Lehmann's bounds on two ³E′ levels of H₆⁴⁺ (triangle with its midpoints, R = 2 bohr)

Two electrons move in the continuum around fixed nuclei: H(1), H(2) and H(3) form an equilateral triangle of side 2R, and H(4), H(5) and H(6) are the midpoints of the sides opposite them, in that order, where R = 2. In atomic units Ĥ = h₁ + h₂ + 1/r₁₂, with h = −∇²/2 − 1/r_H(1) − 1/r_H(2) − 1/r_H(3) − 1/r_H(4) − 1/r_H(5) − 1/r_H(6). Energies omit the nuclear repulsion, 9·1/2 + 3·1/3.464 + 3·1/4 ≈ 6.116. The point group is D3h, with H(1) at (2.31, 0, 0) and H(4) at (−1.15, 0, 0) and the others placed by symmetry. In the sector ³E′ (transforming like x), the levels are E₀ ≤ E₁ ≤ …, with each multiplet counted once. Enclose the lowest few together.

Energy bounds are rounded outwards (lower ones and ρ down, upper ones up), and certified gaps are rounded up. The height above E₀ and its percentage come from the printed bounds.

The states of h below −1.1 are counted by the eigenvalues above 1 of its Birman–Schwinger kernel. Expanding that in 1224 Sturmians, with a bound on the rest, shows that eigenvalue number 16 is at most 0.974, so there are only 15: 4×a₁′ + 3×e′ + 2×a₂″ + e″ + a₂′. Gaussian orbitals |i⟩ approximate those, and 3×a₁′ + 2×e′ + e″ + a₂′ more, marked °, allow for correlation. Bounds on their residuals prove h ≥ Σ eᵢ|i⟩⟨i| − 1.1(1 − P), where P projects on all 25. These are the main ones used below, with their radius about the centre of charge, their mean inverse distance from each kind of centre (which shows where they sit) and their e:

orbital | √⟨r²⟩ | ⟨1/r_H(1)⟩ | ⟨1/r_H(4)⟩ | e
1a₁′ | 1.46 | 0.45 | 0.78 | −3.0402
1e′ | 1.94 | 0.50 | 0.66 | −2.4692
2a₁′ | 2.55 | 0.55 | 0.48 | −1.9097
2e′ | 2.36 | 0.52 | 0.57 | −1.9031
3e′ | 3.3 | 0.34 | 0.41 | −1.3507
4e′° | 3.0 | 0.44 | 0.55 | −1.0004
5e′° | 3.0 | 0.50 | 0.48 | −0.9198

Without repulsion a configuration has its bare energy, the sum of its e. A state with an electron outside P is only known to lie above −3.0402 − 1.1 = −4.1402, a ceiling on every bound from these orbitals. Bazley's projection restores part of the repulsion: by Cauchy–Schwarz, 1/r₁₂ is at least the operator that is (Q r₁₂ Q)⁻¹ on a set Q of configurations and 0 elsewhere, so that replacement lowers every level.

Alone in Q, a configuration is lifted by 1/⟨r₁₂⟩, which is less than its true ⟨1/r₁₂⟩, while the others stay at their bare energies. The lowest few are:

sector | configuration | bare | ⟨r₁₂⟩ | bare + 1/⟨r₁₂⟩ | ⟨1/r₁₂⟩
³E′ | 1a₁′ 1e′ | −3.0402 − 2.4692 = −5.5094 | 2.615 | −5.13 | 0.435
³E′ | 1a₁′ 2e′ | −3.0402 − 1.9031 = −4.9433 | 2.620 | −4.56 | 0.439
³E′ | 1a₁′ 3e′ | −3.0402 − 1.3507 = −4.3909 | 3.395 | −4.10 | 0.353
³E′ | 1e′ 2a₁′ | −2.4692 − 1.9097 = −4.3789 | 3.185 | −4.06 | 0.386
³E′ | 1e′ 2e′ | −2.4692 − 1.9031 = −4.3723 | 2.855 | −4.02 | 0.415
³E′ | 1a₁′ 4e′° | −3.0402 − 1.0004 = −4.0406 | 3.045 | −3.71 | 0.411
³E′ | 1a₁′ 5e′° | −3.0402 − 0.9198 = −3.9600 | 3.044 | −3.63 | 0.423

That projection supplies a ρ ≤ Eₙ. Take the lowest n Ritz functions ψ of K correlated Gaussians, with upper bounds λ and residuals r = (Ĥ − λ)ψ. If their matrix of (Ĥ − x)(Ĥ − ρ) has k negative eigenvalues, then at least k levels lie between x and ρ, so Eₙ₋ₖ > x. That is Lehmann's bound. Even with half its kinetic energy, h is certified to stay above −3.7. So with T the electrons' kinetic energy and any s > 0, Ĥ + c ≥ (T + s)/2 for c = 7.4 + s/2. Dividing the product by Ĥ + c gives a weighted bound, in which (ρ + c)μ takes the place of ‖r‖² when x is near λ, for a certified μ ≥ 2⟨r|(T + s)⁻¹|r⟩. For comparison, "one by one" estimates the gap from applying that to single functions from the top down, each taking as its ρ the better of the result for the level above and Bazley's bound on it.

³E′ has 7·5 (a₁′⊗e′) + 5·4/2 (e′⊗e′) + 5·2 (e′⊗a₂′) + 2·2 (a₂″⊗e″) + 2·1/2 (e″⊗e″) = 60 configurations. With Q made from the lowest orbitals:

orbitals | size of Q | E₀ ≥ | E₁ ≥ | E₂ ≥
3 | 1 | −5.1271 | −4.9433 | −4.3909
4 | 2 | −5.1174 | −4.9433 | −4.3909
6 | 5 | −5.1118 | −4.5556 | −4.3909
9 | 6 | −5.1111 | −4.5556 | −4.3909
15 | 20 | −5.1049 | −4.5478 | ceiling
20 | 42 | −5.0995 | −4.5358 | ceiling
25 | 60 | −5.0984 | −4.5325 | ceiling

Take n = 2, ρ = −4.141, s = 1 and c = 7.9. In brackets is each Ritz value's gap to its weighted lower bound, with both rounded outwards:

K | λ₀ | λ₁ | seconds
4 | −5.020 (0.669) | −4.422 (1.018) | 0.3
8 | −5.068 (0.209) | −4.475 (0.715) | 0.6
16 | −5.083 (0.078) | −4.506 (0.294) | 1.9
32 | −5.0903 (0.0244) | −4.518 (0.100) | 5.6
64 | −5.0924 (0.0054) | −4.521 (0.021) | 17
128 | −5.09290 (0.00100) | −4.5226 (0.0039) | 56

At K = 128, the certified gaps compare with the estimates from the matrix's diagonal alone:

level | ‖r‖²/(ρ − λ) | unweighted gap | μ(ρ + c)/(ρ − λ) | weighted gap | one by one
E₀ | 0.0736/0.95190 ≈ 0.077 | 0.079 | 0.000252·3.759/0.95190 ≈ 0.0010 | 0.00100 | 0.0015
E₁ | 0.0992/0.3816 ≈ 0.26 | 0.26 | 0.000393·3.759/0.3816 ≈ 0.0039 | 0.0039 | 0.0039

level | leading configurations (uncertified) | best enclosure | height above E₀
E₀ | 1a₁′ 1e′ 98% | [−5.09390, −5.09290] | —
E₁ | 1a₁′ 2e′ 98% | [−4.5265, −4.5226] | [0.56640, 0.57130] (±0.43%)